Lower bounds from spin-reflection positivity for a C₁₂H₁₀ hydrocarbon with two squares in the Pariser–Parr–Pople model

The molecule is C₁₂H₁₀, with the SMILES C=CC(=C)C1=C2C=CC2=C1C=C. Its 12 carbons, numbered in that order, have one π orbital each, and the 13 bonds are 1–2–3–4, 5–6–…–12, 3–5, 5–10 and 6–9. The Hamiltonian is H = −Σ tᵢⱼhᵢⱼ + U Σ nᵢ↑nᵢ↓ + Σ Vᵢⱼ(nᵢ − 1)(nⱼ − 1), where hᵢⱼ = Σσ (c†ᵢσ cⱼσ + h.c.) hops along a bond. The hopping tᵢⱼ is 2.6 eV on 1–2, 3–4 and 11–12, 2.2 eV on 2–3, 3–5 and 10–11, and 2.4 eV on the other bonds, with U = 11.26 eV. The geometry is idealized as flat, with bonds of 1.4 Å, regular rings, radial bonds from the rings and 120° angles in the chains; 1–2–3–5, 2–3–5–10 and 5–10–11–12 are trans. The last sum has each pair of atoms once. At r Å apart, Vᵢⱼ is Ohno's form U/√(1 + (Ur/14.4)²) rounded to 0.01 eV, which at the shortest distances gives 7.59 eV at 1.40 Å, 6.11 eV at 1.98 Å and 5.25 eV at 2.425 Å.

E(M) is the lowest energy of this finite lattice model with 12 π electrons and Sᶻ = M, that is, with total spin at least M. We certify these energies and the spin gap.

Bounds are rounded outwards (lower ones down, upper ones up), unless marked ≈. Differences and percentages come from the printed numbers, and errors marked < are rounded up.

Atoms 1, 3, 6, 8, 10 and 12 form one sublattice, against six in the other, and we start from half the difference, M = 0. Exchange particles and holes for the down spins, with a sign on one sublattice. A state becomes a 924×924 matrix W, indexed by the occupations a of six up electrons and b of six down holes. H acts as L(W) = TW + WT + D∘W, where T is the spinless hopping, ∘ multiplies entries, and D(a, b) = ½Σᵢⱼ Vᵢⱼ(aᵢ − bᵢ)(aⱼ − bⱼ) with Vᵢᵢ = 11.26 eV. Moving one electron from atom 1 to 2 costs D = 11.26 − 7.59 = 3.67 eV. The matrix V has no eigenvalue below 1.55 eV, so the cross term −a·Vb is minus a Gram matrix.

Replacing a Hermitian W by |W| can't raise that term and changes no other, so some lowest state has W₀ ⪰ 0 (Lieb). If W ≻ 0 and L(W) ⪰ eW, then E(0) tr(W₀W) = tr(W₀L(W)) ≥ e tr(W₀W). This matrix form of Barta's bound needs only 924×924 factorizations for 853,776 amplitudes. The Hückel levels are ±6.125, ±4.239, ±3.443, ±2.229, ±1.454 and ±0.839 eV. W = 1 has L(W) = 2T, so the lowest six give e ≈ 2×(−18.329) = −36.658 eV. The best determinant found gives −24.40915 eV and a converged Lanczos vector −26.36071 eV. Errors below are measured from the latter, as shares of the correlation energy between the two, 1.95156 eV.

The matrix exp(−βT) is a projected spin-density-wave state, and multiplying its entries by exp(−gD), a Jastrow factor, keeps it positive (β and g are in 1/eV). With tr W² = 1 and δ = 10⁻⁷ added to the diagonal, the largest e and the Rayleigh quotient bracket E(0) (a dash is below −100):

β | g = 0 | g = 0.02 | g = 0.05 | g = 0.07 | g = 0.1
0.3 | [−40, −23.4] | [−29.3, −23.1] | [−28.3, −22.5] | [−28.7, −22.0] | [−29.3, −21.0]
0.5 | [–, −24.7] | [−75, −25.0] | [−29.7, −25.1] | [−27.5, −25.0] | [−28.2, −24.5]
0.7 | [–, −24.7] | [–, −25.3] | [−45, −25.79] | [−30.2, −25.87] | [−28.3, −25.67]
1.5 | [–, −24.1] | [–, −25.0] | [−75, −25.83] | [−55, −26.11] | [−41, −26.19]
3 | [–, −24.0] | [–, −24.8] | [–, −25.73] | [−94, −26.03] | [−80, −26.14]
10 | [–, −24.0] | [–, −24.8] | [–, −25.73] | [–, −26.02] | [–, −26.14]

The best lower bound here, at β = 0.5 and g = 0.07, errs by 58%, and the best upper bound, at β = 1.5 and g = 0.1, by 8.7%. The latter state's own lower bound is worse than that of W = 1. Lanczos vectors grown from W = 1 needn't be positive, so δ is tuned for their lower bounds.

steps | least eigenvalue of W | δ | E(0) ≥ | error | E(0) ≤ | error
4 | −0.04 | 0.1 | −31.57 | 267% | −20.585 | 296%
8 | −0.01 | 0.1 | −28.05 | 87% | −25.428 | 48%
12 | −0.01 | 0.1 | −30.79 | 227% | −26.297 | 3.3%
16 | −0.003 | 0.1 | −31.16 | 246% | −26.3562 | 0.23%
24 | −5×10⁻⁵ | 3×10⁻⁴ | −27.01 | 33% | −26.36068 | 0.0015%
32 | −3×10⁻⁶ | 3×10⁻⁵ | −26.50 | 7.1% | −26.36071 | <0.0006%

After 93 Lanczos steps, W's eigenvalues begin 0.905, 0.202, 0.190, 0.155 and 0.147, and 34 of the 924 are below 10⁻⁷. With δ = 10⁻⁹ it proves −26.36072 ≤ E(0) ≤ −26.36071 eV, in 14 s. Other sectors go the same way.

M | size of W | free electrons | E(M) ≥ | E(M) ≤ | E(M) − E(M − 1)
0 | 924 | −36.658 | −26.3608 | −26.3607 | –
1 | 792 | −34.980 | −25.0372 | −25.0371 | [1.3235, 1.3237]
2 | 495 | −32.072 | −22.6880 | −22.6879 | [2.3491, 2.3493]
3 | 220 | −27.614 | −19.5022 | −19.5021 | [3.1857, 3.1859]
4 | 66 | −20.728 | −14.6771 | −14.6770 | [4.8250, 4.8252]
5 | 12 | −12.250 | −8.7116 | −8.7115 | [5.9654, 5.9656]
6 | 1 | 0.000 | 0.0000 | 0.0000 | [8.7115, 8.7116]

So the ground state is a singlet, and the lowest state of higher spin is 1.3235 to 1.3237 eV above it, against 1.678 eV for free electrons.